Certifying the spin gap of a seven-site cluster with 17 bonds in the Hubbard model

The seven sites have one orbital each, and the 17 bonds are 1–2–…–7, 1–3, 1–5, 1–6, 1–7, 2–6, 2–7, 3–5, 3–7, 4–6, 4–7 and 5–7. The Hamiltonian is H = −t Σ hᵢⱼ + U Σ nᵢ↑nᵢ↓, where hᵢⱼ = Σσ (c†ᵢσ cⱼσ + h.c.) hops along a bond. Here t = 1 and U = 8, so energies are in units of t.

For five electrons in this finite lattice model, E(S) is the lowest energy with total spin S. Which spin lies lowest, and by how much?

Bounds are rounded outwards (lower ones down, upper ones up). Gaps and percentages come from the rounded numbers.

The one-electron levels are −4.923, −0.618, 0, 0.438, 1.241, 1.618 and 2.244, so five free electrons leave an open shell, with one in the orbital at 0. That level is spanned by |3⟩ − |6⟩.

S | multiplets | free electrons | E(S) ≤ (numerical eigenvector)
1/2 | 490 | −11.08 | −7.805
3/2 | 224 | −10.03 | −7.412
5/2 | 21 | −3.86 | −3.861

The trial states suggest Δ = E(3/2) − E(1/2) ≈ 0.393, but a positive lower bound on Δ needs a lower bound on E(3/2) above −7.805. We minimize ⟨H⟩ over moments for which ⟨A†B⟩ is a positive semidefinite matrix, and verify the dual solution in interval arithmetic. The sector enters as ⟨A†Z⟩ = 0 for Z = Σnᵢ − 5 and the total Sᶻ − S and S⁺, which annihilate a multiplet's top state. Operators that lead to an impossible sector are set to annihilate the state. Moments are averaged over the four permutations of the sites that preserve H. Rung 0 draws A and B from 1, cᵢσ, nᵢ, nᵢ↑nᵢ↓, cᵢ↑cᵢ↓ and the spins Sᵢ, and each later rung adds a family, all together with adjoints, spin-rotated images and i ↔ j.

rung | added | moments | seconds | E(1/2) ≥ | E(3/2) ≥ | Δ ≥ | Δ ≤
0 | – | 133 and 133 | 0.08 | −11.082 | −10.026 | −2.221 | 3.670
1 | nᵢ↓cᵢ↑ on the 7 sites | 187 and 187 | 0.1 | −8.921 | −7.765 | 0.040 | 1.509
2 | Sᶻᵢcⱼ↑ + S⁻ᵢcⱼ↓ on the 17 bonds | 703 and 703 | 1.5 | −8.048 | −7.523 | 0.282 | 0.636
3 | Sᶻᵢcₖ↑ + S⁻ᵢcₖ↓ on the 4 pairs i, k two bonds apart | 901 and 901 | 2.0 | −7.940 | −7.489 | 0.316 | 0.528
4 | nᵢcⱼ↑ on the 17 bonds | 1605 and 1605 | 8.3 | −7.878 | −7.428 | 0.377 | 0.466
5 | S⁺ᵢcⱼ↓ on the 17 bonds | 2285 and 2285 | 85 | −7.864 | −7.413 | 0.392 | 0.452
6 | Sᶻᵢ(nⱼ↓ − ½)cⱼ↑ + S⁻ᵢ(nⱼ↑ − ½)cⱼ↓ on the 17 bonds | 3877 and 3877 | 240 | −7.835 | −7.413 | 0.392 | 0.423
7 | c†ᵢσ cⱼσ′ and cᵢσ cⱼσ′ on the 17 bonds | 4126 and 4126 | 240 | −7.833 | −7.413 | 0.392 | 0.421

Rung 1 is the first to prove Δ > 0, and the last bracket is 7.4% as wide as the expected gap. For the other spins, a certified diagonalization gives E(5/2) ≥ −3.862. So the ground state is a doublet, and these bounds put every other spin at least 0.392 higher. Here the sectors are small enough for verified Cholesky factorizations of H − E. With the numerical eigenvectors they give −7.8052 ≤ E(1/2) ≤ −7.8051 and −7.4122 ≤ E(3/2) ≤ −7.4121, so 0.3929 ≤ Δ ≤ 0.3931. The differences of each rung's two lower bounds, 1.156, 0.525, 0.451, 0.450, 0.451, 0.422 and 0.420 from rung 1 on, are only estimates. At rung 4, a rotation-invariant mixture with only ⟨S²⟩ ≥ 15/4 has 717 moments and gives E(3/2) ≥ −7.601, a loss of 0.173. Keeping Sᶻ = 3/2 but dropping the condition on S⁺ gives −7.428, with no loss at these digits.

Some uncertified moments at rung 7, beside the symmetry-averaged trial states', are:

moment | S = 1/2, optimum | S = 1/2, trial | S = 3/2, optimum | S = 3/2, trial
⟨Sᶻ₁⟩ | −0.010 | −0.018 | 0.199 | 0.199
⟨Sᶻ₂⟩ | 0.011 | −0.0002 | 0.314 | 0.314
⟨Sᶻ₃⟩ | 0.260 | 0.281 | 0.268 | 0.268
⟨Sᶻ₇⟩ | −0.024 | −0.025 | −0.062 | −0.062
⟨h₁₂⟩ | 0.897 | 0.921 | 0.372 | 0.372
⟨h₁₃⟩ | 0.499 | 0.506 | 0.428 | 0.428
⟨h₁₅⟩ | 0.144 | 0.089 | 0.779 | 0.779
⟨h₁₇⟩ | 0.694 | 0.708 | 0.592 | 0.592
⟨h₂₃⟩ | 0.407 | 0.398 | 0.453 | 0.453
⟨h₂₇⟩ | 0.551 | 0.540 | 0.624 | 0.624
⟨h₃₇⟩ | 0.623 | 0.619 | 0.636 | 0.636
electrons per orbital at −0.618 | 1.485 | 1.509 | 1.009 | 1.009
electrons per orbital at 0.000 | 1.002 | 1.000 | 1.000 | 1.000
electrons per orbital at 0.438 | 0.422 | 0.387 | 0.963 | 0.963
electrons per orbital at 1.241 | 0.061 | 0.062 | 0.085 | 0.085
electrons per orbital at 1.618 | 0.139 | 0.151 | 0.076 | 0.076

For other values of U the first rungs give these lower bounds on Δ.

U | E(1/2) ≤ | E(3/2) ≤ | difference | rung 1 | rung 2 | rung 3 | rung 4 | rung 5
−8 | −22.155 | −16.014 | 6.141 | 5.844 | 5.919 | 5.990 | 6.093 | 6.138
−2 | −13.070 | −11.247 | 1.823 | 1.784 | 1.800 | 1.811 | 1.821 | 1.822
1 | −10.332 | −9.509 | 0.823 | 0.810 | 0.817 | 0.819 | 0.821 | 0.822
2 | −9.727 | −9.058 | 0.669 | 0.624 | 0.652 | 0.659 | 0.668 | 0.668
4 | −8.840 | −8.332 | 0.508 | 0.360 | 0.460 | 0.477 | 0.503 | 0.507
16 | −6.881 | −6.584 | 0.297 | −0.280 | 0.112 | 0.171 | 0.270 | 0.296